A parabolic quantum dot with Rashba coupling in a magnetic field

An electron in the continuum plane has H = ½π² + 2r² + 1.5(σ_xπ_y − σ_yπ_x) − 0.25σ_z, with π = p + 1.5(−y, x) for a field B = 3, Pauli matrices σ and ħ = m = e = 1. Enclose E, the lowest level with J = L_z + σ_z/2 = −1/2.

Bounds, including intermediate ones, are rounded outwards (lower ones down, upper ones up). Relative gaps and percentages come from the printed numbers.

The Fock–Darwin frequencies are Ω = √(4 + 2.25) = 2.5 and Ω ± B/2 = 4 and 1. With n₊ and n₋ circular quanta, L_z = n₊ − n₋ and the energy is 2.5 + 4n₊ + n₋ − 0.25σ_z. The coupling raises n₊ while turning ↑ to ↓, with the squared element (1.5·4)²(n₊ + 1)/2.5 = 14.4(n₊ + 1), and raises n₋ while turning ↓ to ↑, with 0.9(n₋ + 1). The sector is a chain with energies aᵢ and bonds bᵢ from i to i + 1:
i | n₊, n₋, spin | aᵢ | bᵢ²
0 | 0, 0, ↓ | 2.75 | 0.9
1 | 0, 1, ↑ | 3.25 | 14.4
2 | 1, 1, ↓ | 7.75 | 1.8
3 | 1, 2, ↑ | 8.25 | 28.8
4 | 2, 2, ↓ | 12.75 | 2.7
5 | 2, 3, ↑ | 13.25 | 43.2
6 | 3, 3, ↓ | 17.75 | 3.6
7 | 3, 4, ↑ | 18.25 | 57.6
8 | 4, 4, ↓ | 22.75 | 4.5
9 | 4, 5, ↑ | 23.25 | 72

Read as a gauge field, the coupling costs 2.25, and the diamagnetic inequality gives H ≥ 2 − 2.25 − 0.25 = −0.5. Completing a square on each mode instead leaves 2.5 − 0.25 − 3.6 for ↑ and 2.5 + 0.25 − 0.9 for ↓, so H ≥ −1.35.

Cutting the chain gives upper bounds. For lower bounds, Cauchy–Schwarz trades each bond b of the tail for shifts −w and −b²/w of its two sites. If the tail then stays above ε, there are at most as many levels below ε as negative pivots dᵢ = aᵢ − ε − bᵢ²/dᵢ₊₁.

Keep 4 sites, with w alternating between 2.9 and 0.28 from b₃ on. Site 4 becomes 12.75 − 0.28 − 28.8/2.9 ≥ 2.538, and site 5 becomes 13.25 − 2.9 − 2.7/0.28 ≥ 0.707. Every two sites these rise by 0.034 and 1.8. At ε = 0.667:
  d₃ = 7.583 − 2.9 ≈ 4.683
  d₂ = 7.083 − 1.8/4.683 ≈ 6.69863
  d₁ = 2.583 − 14.4/6.69863 ≈ 0.43331
  d₀ = 2.083 − 0.9/0.43331 ≈ 0.0060
With no negative pivots, E ≥ 0.667. The plain cut at ε = 0.698 has
  d₃ = 7.552
  d₂ = 7.052 − 1.8/7.552 ≈ 6.81365254
  d₁ = 2.552 − 14.4/6.81365254 ≈ 0.43859608
  d₀ = 2.052 − 0.9/0.43859608 ≈ −0.0000019
With one negative pivot, E ≤ 0.698.

Keep 8 sites, with w alternating between 2.9 and 0.23 from b₇ on. Site 8 becomes 22.75 − 0.23 − 57.6/2.9 ≥ 2.65793103, and site 9 becomes 23.25 − 2.9 − 4.5/0.23 ≥ 0.78478260. Every two sites these rise by 0.034 and 1.1. At ε = 0.67489658:
  d₇ = 17.57510342 − 2.9 ≈ 14.675
  d₆ = 17.07510342 − 3.6/14.675 ≈ 16.82979
  d₅ = 12.57510342 − 43.2/16.82979 ≈ 10.00822647
  d₄ = 12.07510342 − 2.7/10.00822647 ≈ 11.805325352
  d₃ = 7.57510342 − 28.8/11.805325352 ≈ 5.1355264375
  d₂ = 7.07510342 − 1.8/5.1355264375 ≈ 6.72460381263
  d₁ = 2.57510342 − 14.4/6.72460381263 ≈ 0.43371332458
  d₀ = 2.07510342 − 0.9/0.43371332458 ≈ 0.0000000072
With no negative pivots, E ≥ 0.67489658. The plain cut at ε = 0.67489707 has
  d₇ = 17.57510293
  d₆ = 17.07510293 − 3.6/17.575103 ≈ 16.8702677
  d₅ = 12.57510293 − 43.2/16.8702677 ≈ 10.0143848
  d₄ = 12.07510293 − 2.7/10.0143848 ≈ 11.80549076
  d₃ = 7.57510293 − 28.8/11.80549076 ≈ 5.13556013
  d₂ = 7.07510293 − 1.8/5.13556013 ≈ 6.724605622
  d₁ = 2.57510293 − 14.4/6.724605622 ≈ 0.4337134108
  d₀ = 2.07510293 − 0.9/0.4337134108 ≈ −0.000000070
With one negative pivot, E ≤ 0.67489707.

In exact arithmetic, with gaps relative to the oscillator energy 2.5:
sites | first w | lower | upper | relative gap | seconds
1 | 2.8 | −0.1 | 2.8 | 1.2 | 0.03
2 | 2.9 | 0.0 | 2.1 | 0.84 | 0.04
3 | 0.39 | 0.666 | 0.746 | 0.032 | 0.05
4 | 2.9 | 0.667 | 0.698 | 0.012 | 0.04
5 | 0.28 | 0.67486 | 0.67566 | 3.2e-4 | 0.04
6 | 2.9 | 0.67486 | 0.67506 | 8.0e-5 | 0.05
8 | 2.9 | 0.67489658 | 0.67489707 | 2.0e-7 | 0.05
10 | 2.9 | 0.67489663235 | 0.67489663304 | 2.8e-10 | 0.04

The eigenstate's weights on sites 0 to 7 are about 0.1345, 0.6436, 0.2049, 0.0140, 0.0029, 7.8e-5, 1.2e-5 and 1.9e-7 (uncertified). They give ⟨σ_z⟩ ≈ 0.315. Second-order perturbation theory from site 0 gives 2.75 − 0.9/0.5 ≈ 0.950, which is above the best upper bound by 11% of 2.5.

The lowest level at six values of J:
J | without the coupling | lower | upper
3/2 | 6.25 | 2.62810 | 2.62811
1/2 | 2.25 | 0.04077 | 0.04078
−1/2 | 2.75 | 0.67489 | 0.67490
−3/2 | 3.75 | 1.38994 | 1.38995
−5/2 | 4.75 | 2.14780 | 2.14781
−7/2 | 5.75 | 2.93336 | 2.93337
Of these, J = 1/2 is the lowest.